A Delsarte–Yudin test of the axes through an eigenspace embedding of the bilinear-forms graph of 2×3 matrices over GF(2) as a ground state of 1/r³ on ℝP²⁰

N = 64 undirected axes in ℝ²¹ act as classical particles. Two at an angle θ have the distance r = sin θ. The energy E sums 1/r³ over all 2016 pairs, and E₀ is its minimum. The candidate is the axes through the vertices of the bilinear-forms graph of 2×3 matrices over GF(2), which is distance-regular with intersection array {21, 12; 1, 6}, projected on the eigenspace 5 of its adjacency matrix and normalized.

Bounds are rounded outwards (lower ones down, upper ones up). Unlike other decimals, differences from a bound (also as percentages) use its printed value.

A vertex has 21, 42 others at graph distances 1, 2. The eigenvalue equation for the inner products t_i at distance i reads 21t₁ = 5, 1 + 8t₁ + 12t₂ = 5t₁, so they are 5/21, −1/7. Their squares sum to 64/21 over all vertices, which confirms the dimension 64/(64/21) = 21. For axes these inner products are squared.

With t = cos²θ, a pair has f(t) = 1/(1 − t)^(3/2). The zonal polynomials of ℝP²⁰ are P₁ = (21t − 1)/20, P₂ = (575t² − 138t + 3)/440, P₃ = (1305t³ − 675t² + 75t − 1)/704, … Decimals are calculated from unrounded values, and then rounded.
t | partners n | f | P₁ | P₂ | P₃
1/49 | 42 | 1.0314122 | −1/35 | 127/132055 | 479/1294139
25/441 | 21 | 1.0914853 | 1/105 | −0.0067620 | 0.0018753
So E/N = ½ Σ n f = 33.120252. The candidate's structure factors S_k = 1 + Σ n P_k are S₁ = 0, S₂ = 8320/9261, S₃ = 1.0549, so it's a 1-design. Any configuration's S_k are sums of squares, and for h = Σ c_k P_k,
2E/N = 64c₀ − h(1) + Σ n (f − h) + Σ_(k≥1) c_k S_k.
A bound needs h ≤ f and c₁, c₂, … ≥ 0.

Interpolating f at its own 1/49, 1/49, 25/441, 25/441 gives Newton coefficients 1.0314122, 1.5793499, 2.1061803, 2.6131124, and h = 1.0861947 + 2.0181509 P₁ + 2.4509889 P₂ + 1.409679 P₃. It proves E₀/N ≥ 31.275, and misses the candidate by (c₂S₂ + c₃S₃)/2 ≈ 1.8.

With S₁ = 0 the 63 partners have the mean t = 43/1323, so Jensen's inequality suggests a tangent nearby. At t = 1/30, f = 1.0521675 and f′ = 1.6326737, so the tangent is h = 1.0754914 + 1.5549273 P₁. The slack f − h = (t − 1/30)² f⁽²⁾(ξ)/2 is nonnegative, like every derivative of f. Hence E₀/N ≥ (64c₀ − h(1))/2 ≈ (64 × 1.0754914 − 2.630419)/2, and
33.1005 ≤ E₀/N ≤ 33.1203.

These bounds differ by 0.0198, which is 1.8% of the 1.12 saved over random positions. Of the slack, 37.0% comes from t = 1/49 and 63.0% from t = 25/441. The candidate is not a ground state: numerical descent reaches a verified E/N ≤ 33.1103, which is below the candidate's E/N by 0.00995, or 50% of the gap. So 33.1005 ≤ E₀/N ≤ 33.1103.